Free energy of the Ising ferromagnet in a field on a three-dimensional net with coordination 5 and 7

The infinite net has sites A and B in each cell (x,y,z). The bonds are A–A(0,0,1), A–A(1,0,−1), A–B, A–B(−1,0,0), A–B(0,−1,0), B–B(1,0,0) and their translates, where a bare letter means cell 0. Each site has a spin + or −, and δᵢⱼ is 1 for equal spins and 0 otherwise, while uᵢ is 1 for + and 0 for −. The Boltzmann weight has a factor (6/5)^δᵢⱼ for each bond and (3/2)^uᵢ for each site. Up to a shift of the energy's zero, that is H = −ΣJσᵢσⱼ − hΣσᵢ with βJ = 0.091 and βh = 0.203. Z sums these weights on a box of N sites with free boundaries. Bound p = lim (ln Z)/N, which is −βf per site.

Bounds are rounded outwards (lower ones down, upper ones up). Gaps and percentages come from the printed numbers.

Give the states +, − independent probabilities (5/7, 2/7) on A; (9/13, 4/13) on B. By Gibbs–Bogoliubov, p is at least any state's entropy plus its mean log weight, here 0.6078 + 1.7524 ln(6/5) + (64/91) ln(3/2), so p ≥ 1.2124.

Order the sites by z, then y, then x, then letter, and write the weight as a product of one factor W per site, which depends on that site and on a few earlier ones, its shield. Summing over the last site turns its W into a number R(shield), and so on backwards, so each site multiplies Z by between min R and max R. Moving a positive factor from some sites in one W to their translates in another leaves p unchanged, and can make R more even. Each site is numbered 0, and its shield 1, 2, … is the first k of its list, but always includes those before the semicolon, with which it interacts.
A: B(−1,0,0), B(0,−1,0), A(1,0,−1), A(0,0,−1); A(−1,0,0), A(2,0,−1), B(1,−1,0), A(1,1,−1), A(0,1,−1), A(1,−1,0), A(0,−1,0), A(−2,0,0), A(3,0,−1)
B: A, B(−1,0,0); A(2,0,−1), A(1,1,−1), A(1,0,−1), B(1,−1,0), A(0,1,−1), A(2,1,−1), A(3,0,−1), B(2,−1,0), A(0,2,−1), A(−1,1,−1), A(3,1,−1)

With nothing moved, only the sites that interact with site 0 matter.
A: W = (6/5)^(δ₀₁ + δ₀₂ + δ₀₃ + δ₀₄) · (3/2)^u₀, so R(++++) = 3.110 + 1 = 4.110, R(+++−) = R(++−+) = R(+−++) = R(−+++) = 2.592 + 1.200 = 3.792, R(+−−−) = R(−+−−) = R(−−+−) = R(−−−+) = 1.800 + 1.728 = 3.528, R(−−−−) = 1.500 + 2.074 = 3.574, and otherwise R = 3.600.
B: W = (6/5)^(δ₀₁ + δ₀₂) · (3/2)^u₀, so R(++) = 54/25 + 1 = 79/25, R(+−) = R(−+) = 9/5 + 6/5 = 3, R(−−) = 3/2 + 36/25 = 147/50.
Hence, rounding outwards, 3.528 × 147/50 ≤ e^(2p) ≤ 4.111 × 79/25, and 1.169 ≤ p ≤ 1.283.

At k = 2, move factors from 3 of A to 0 of A; 4 of A to 0 of A; 1 of A to 0 of B; 2 of A to 0 of B; 1 of B to 0 of A and 2 of B to 0 of B.
A: W = (6/5)^(δ₀₁ + δ₀₂ + δ₀₃ + δ₀₄) · (3/2)^u₀ · (21/20)^(2u₀ − u₁ − u₂ − u₃ − u₄) · (20/19)^u₀, so R(++++) = 2.9697 + 0.8227 ≈ 3.792, R(+++−) = R(++−+) = R(+−++) = R(−+++) = 2.598 + 1.037 = 3.635, R(+−−−) = R(−+−−) = R(−−+−) = R(−−−+) = 1.989 + 1.646 = 3.635, R(−−−−) = 1.7408 + 2.0736 ≈ 3.814, and otherwise R = 3.580.
B: W = (6/5)^(δ₀₁ + δ₀₂) · (3/2)^u₀ · (21/20)^(2u₀) · (19/20)^(−u₀ + u₁ + u₂), so R(++) = 2.262 + 0.903 = 3.165, R(+−) = R(−+) = 1.985 + 1.140 = 3.125, R(−−) = 1.741 + 1.440 = 3.181.
Hence, rounding outwards, 3.579 × 3.124 ≤ e^(2p) ≤ 3.815 × 3.181, and 1.207 ≤ p ≤ 1.249.

Next, arbitrary moved factors are optimized for each side separately, the lower one by a local search. The upper bound is then the Markov entropy decomposition, which replaces the entropy per site by that of a site given its shield. Gaps are relative to Δ = p − 1.1694, the gain over uniformly random states, which is 0.0525 at the midpoint of the best bounds.
k | shield states | p ≥ | p ≤ | gap/Δ | time
2 | 20 | 1.216 | 1.242 | 50% | 0.1 s
3 | 24 | 1.216 | 1.233 | 32% | 0.1 s
4 | 32 | 1.216 | 1.233 | 32% | 0.1 s
5 | 64 | 1.2183 | 1.2264 | 15% | 0.1 s
7 | 256 | 1.2211 | 1.2229 | 3.4% | 0.2 s
9 | 1,024 | 1.22160 | 1.22236 | 1.4% | 1 s
11 | 4,096 | 1.22176 | 1.22202 | 0.50% | 6 s
13 | 16,384 | 1.22178 | 1.22200 | 0.42% | 45 s

Adding A(−1,0,0) for A and A(1,0,−1) for B at k = 5 divides the gap by 2.1, while adding A(1,1,−1) for B at k = 4 doesn't change it to the digits shown. The Bethe approximation, 1.22154, lies 0.46% of Δ below the best lower bound. At k = 7, the upper bound is 1.283 with nothing moved, 1.2443 with one-site factors, 1.2234 with pairs and 1.2229 with triples, as with all factors.

The local distribution that attains the k = 13 upper bound has, uncertified, ⟨δᵢⱼ⟩ = 0.608 and ⟨uᵢ⟩ = 0.687, against 0.584 and 0.703 in the product state. With the weight (3/2)^(uᵢ) changed to w^(uᵢ), the bounds on p are these.
w | product state ≥ | k = 7 ≥ | k = 7 ≤
8/7 | 1.038 | 1.0496 | 1.0523
5/4 | 1.091 | 1.1025 | 1.1048
4/3 | 1.132 | 1.1428 | 1.1450
3/2 | 1.212 | 1.2211 | 1.2229
5/3 | 1.288 | 1.2958 | 1.2971
2 | 1.427 | 1.43360 | 1.43435
3 | 1.766 | 1.76914 | 1.76936